Seven pairs in 14 levels with a shell gap, with a coupling of finite range in energy

A grain has 14 twofold levels at ε₁, …, ε₁₄ = 0, 1, 2, 3, 4, 5, 6, 11, 12, 13, 14, 15, 16, 17. With b_i† creating a pair in level i and n_i = b_i†b_i = 0 or 1, H = Σ 2ε_i n_i − Σ G_ij b_i†b_j, where G_ij = 1 for |i − j| ≤ 4 and 0 beyond. Bound the lowest energy E of 14 electrons that are all paired (3,432 states).

Bounds are rounded outwards (lower ones down, upper ones up). Gaps come from the printed numbers.

The best single filling of seven levels gives E ≤ 42 − 7 = 35. Second-order perturbation theory lowers that by 1²/10 + 1²/12 + 1²/12 + 1²/14 + … (10 terms) ≈ 0.731, to 34.269, which the bounds below show to be over E. ⟨H⟩ is linear in the positive matrix P_ij = ⟨b_i†b_j⟩ of trace 7, and a single pair's energies are ≥ −2.67, 0.89, 2.98, 5.11, …, so E ≥ 7·(−2.67) = −18.69. Yang's cap of 7·8/14 = 4 on P's eigenvalues gives E ≥ 4·(−2.67) + 3·0.89 ≥ −8.01.

Projected BCS gives E ≤ 33.953 and diagonalization gives E ≤ 33.862, a gain of 1.138 on the single filling, and gaps are shares of that. Minimizing ⟨H⟩ under more and more conditions that every state obeys (⪰ 0 marks a Gram matrix) gives lower bounds:
(1) P ⪰ 0, ⟨n_i⟩ ≤ 1 and Σ⟨n_i⟩ = 7 (105 moments, 40 ms): E ≥ −3.195, gap 3256%. This optimum has |P(1,2)| = 1.00, above √((1 − ⟨n₁⟩)(1 − ⟨n₂⟩)) = √((1 − 1.00)(1 − 1.00)), which (2) forbids.
(2) Holes, ⟨b_i b_j†⟩ ⪰ 0 (105 moments, 30 ms): E ≥ 33.742, gap 11%.
(3) Positive density matrices for all 91 sets of two levels (196 moments, 0.2 s): E ≥ 33.742, no gain to these digits.
(4) ⟨n_i n_j⟩ ⪰ 0 and Σ_j ⟨n_i n_j⟩ = 7⟨n_i⟩ (196 moments, 0.2 s): E ≥ 33.768, gap 8.3%. This optimum violates (5), with the eigenvalue −0.0023 at k = 4.
(5) The 28 matrices ⟨m b_i†b_j + (1 − m) b_j b_i†⟩ ⪰ 0, with m = n_k or 1 − n_k and i, j ≠ k (196 moments, 0.4 s): E ≥ 33.778, gap 7.4%.
(6) Both halves of (5) separately, with Σ_(k≠i,j) ⟨n_k b_i†b_j⟩ = 6 P_ij for i ≠ j (1,288 moments, 2 s): E ≥ 33.804, gap 5.1%.
At (5), dropping (2) gives 33.772, (3) gives 33.742 and (4) gives 33.763.

Some of the moments at some of these optima (uncertified), beside the trial states':
optimum | (1) | (2) | (4) | (6) | projected BCS | diagonalization
⟨n₁⟩ | 1.00 | 1.00 | 1.00 | 1.00 | 1.00 | 1.00
⟨n₄⟩ | 1.00 | 0.99 | 0.99 | 0.99 | 0.99 | 0.99
⟨n₅⟩ | 1.00 | 0.97 | 0.97 | 0.97 | 0.98 | 0.98
⟨n₆⟩ | 1.00 | 0.95 | 0.95 | 0.96 | 0.96 | 0.96
⟨n₇⟩ | 0.85 | 0.92 | 0.93 | 0.93 | 0.94 | 0.94
⟨n₈⟩ | 0.08 | 0.08 | 0.07 | 0.07 | 0.06 | 0.06
⟨n₉⟩ | 0.04 | 0.05 | 0.05 | 0.04 | 0.04 | 0.04
⟨n₁₀⟩ | 0.02 | 0.03 | 0.03 | 0.03 | 0.02 | 0.02
⟨n₁₁⟩ | 0.01 | 0.01 | 0.01 | 0.01 | 0.01 | 0.01
⟨n₁₄⟩ | 0.00 | 0.0004 | 0.0003 | 0.0003 | 0.0002 | 0.0002
P(7,1) | 0.92 | 0.01 | 0.004 | 0.004 | 0.004 | 0.003
P(7,6) | 0.92 | 0.07 | 0.05 | 0.05 | 0.05 | 0.05
P(7,8) | 0.27 | 0.19 | 0.15 | 0.16 | 0.16 | 0.15
P(7,9) | 0.19 | 0.16 | 0.14 | 0.13 | 0.13 | 0.13
P(7,14) | 0.01 | 0.02 | 0.01 | 0.01 | 0.01 | 0.01
P's top eigenvalue | 7.00 | 1.25 | 1.20 | 1.19 | 1.17 | 1.17

So E is 33.804 to 33.862, with the lower bound from step (6), whose own certificate isn't printed. Other sectors are bounded by separate runs of step (6) and of the trial states. With levels 7 and 8 blocked by single electrons (energy 6 + 11) and six pairs in the rest, the total is 40.774 to 40.775. Breaking that pair changes the energy by 6.912 to 6.971, against 5 without interaction. With levels 6 and 8 blocked by single electrons (energy 5 + 11) and six pairs in the rest, the total is 41.658 to 41.660. Breaking that pair changes the energy by 7.796 to 7.856, against 6 without interaction.